Band bottom of a hexagonal array of antidots with plane group p6

A particle in the infinite continuum has H = −∇²/(4π²) + V. The cell is spanned by two unit vectors 120° apart. With centres in fractional coordinates, V = 2 in discs of radius 0.13 centred at (2/15, 1/3), (0.2, 13/15), (1/3, 0.2), (2/3, 0.8), (0.8, 2/15) and (13/15, 2/3); and V = 0 elsewhere. Bound its least energy E₀.

Bounds are rounded outwards (lower ones down, upper ones up), and each term in a sum's upper bound is rounded up. Percentage widths come from the printed numbers.

The discs fill f = 6×π×0.13²/(√3/2) ≈ 0.36784 of the cell. So ⟨V⟩ ≈ 0.73568, its variance is σ² ≈ 0.9301, and 0 ≤ E₀ ≤ 0.736. Wave vectors are listed in the reciprocal basis, so exp(2πi G·r) is periodic for integers G = (h, j), and |G|² = (4/3)[h² + hj + j²]. The ground state is periodic, and every wave but the constant has kinetic energy t = |G|² ≥ 4/3. Temple's bound is ⟨V⟩ − σ²/(4/3 − ⟨V⟩) ≥ −0.83, no better than min V. Capping all those t at 4/3 lowers H to 4/3 + V minus 4/3 times the projector on the constant. So E is a lower bound if 4/3 + V − E is positive, with harmonic mean at least 4/3. At E = 0.326 that mean is 1/(0.36784/(4/3 + 1.674) + 0.63216/(4/3 − 0.326)) ≈ 1.3336.

The Fourier coefficients are V(G) = V f F S, where F = 2J₁(x)/x at x = 2π|G| × radius, and S is the mean of exp(−2πi G·r) over the centres. Let w sum |V(G)|² over a set of equivalent G, so that by Parseval the w total σ². Off the constant, H ≥ t, so by the Schur complement any E below 4/3 with Σ w/(t − E) ≤ ⟨V⟩ − E is a lower bound. Try E = 0.516, with F and w calculated from unrounded values:

G | count | t | x | F | S | w | w/(t − 0.516) ≤
(1, 0) | 6 | 4/3 | 0.94 | 0.893 | 0.159 | 0.06576 | 0.0805
(1, 1) | 6 | 4 | 1.63 | 0.702 | −0.348 | 0.1931 | 0.0555
(2, 0) | 6 | 16/3 | 1.89 | 0.616 | −0.471 | 0.2740 | 0.0569
(1, 2) | 6 | 28/3 | 2.50 | 0.399 | 0.373 | 0.07192 | 0.0082
(2, 1) | 6 | 28/3 | 2.50 | 0.399 | −0.081 | 0.00344 | 0.0004
(3, 0) | 6 | 12 | 2.83 | 0.283 | −0.206 | 0.0110 | 0.0010
(2, 2) | 6 | 16 | 3.27 | 0.143 | 0.832 | 0.0462 | 0.0030
(1, 3) | 6 | 52/3 | 3.40 | 0.105 | 0.631 | 0.0143 | 0.0009
(3, 1) | 6 | 52/3 | 3.40 | 0.105 | −0.258 | 0.00239 | 0.0002

The remaining 0.248, or 27% of σ², has t ≥ 64/3 and adds at most 0.0120. The total, 0.2186, is under ⟨V⟩ − E ≥ 0.2196, so E₀ ≥ 0.516, which beats 0.326.

Now keep all waves below t = Λ, and write [g] for a function's matrix in them. Schur's bound subtracts ([V²] − [V]²)/(Λ − E) from [V]. Capping the kinetic energy at Λ replaces [V] by [1/(Λ + V − E)]⁻¹ − Λ + E, since a positive g is at least [1/g]⁻¹. Either way, E is a lower bound if t plus that matrix has no eigenvalue below E.

waves | Λ | Ritz (upper) | Schur | capped | width/(⟨V⟩ − E₀) | time
1 | 4/3 | 0.74 | 0.02 | 0.32 | 271% | 2 ms
7 | 4 | 0.68 | 0.45 | 0.51 | 110% | 3 ms
19 | 28/3 | 0.595 | 0.558 | 0.562 | 21% | 3 ms
73 | 28 | 0.5830 | 0.5761 | 0.5764 | 4.3% | 8 ms
199 | 76 | 0.5811 | 0.5796 | 0.5796 | 0.97% | 44 ms
595 | 676/3 | 0.58067 | 0.58041 | 0.58041 | 0.17% | 0.5 s

So 0.58041 ≤ E₀ ≤ 0.58067. The table's percentages take ⟨V⟩ − E₀ as 0.15501. From 73 waves on, the width falls about as Λ^−1.6. The Ritz state has kinetic energy 0.14, and 22% of its weight in the discs, which fill 37%.

Second-order perturbation theory has Σw/t ≈ 0.0493 + 0.0483 + 0.0514 + 0.0077 + 0.0004 + 0.0009 + 0.0029 + 0.0008 + 0.0001, plus at most 0.0117. Its energy, in [0.562, 0.574], is provably too low.

At other strengths:

V scaled by | ⟨V⟩ | capped, one wave | E₀ from 199 waves
−1 | −0.736 | −1.379 | [−0.8995, −0.8972]
0.25 | 0.184 | 0.145 | [0.1736, 0.1738]
1 | 0.736 | 0.326 | [0.5796, 0.5811]
4 | 2.943 | 0.441 | [1.277, 1.289]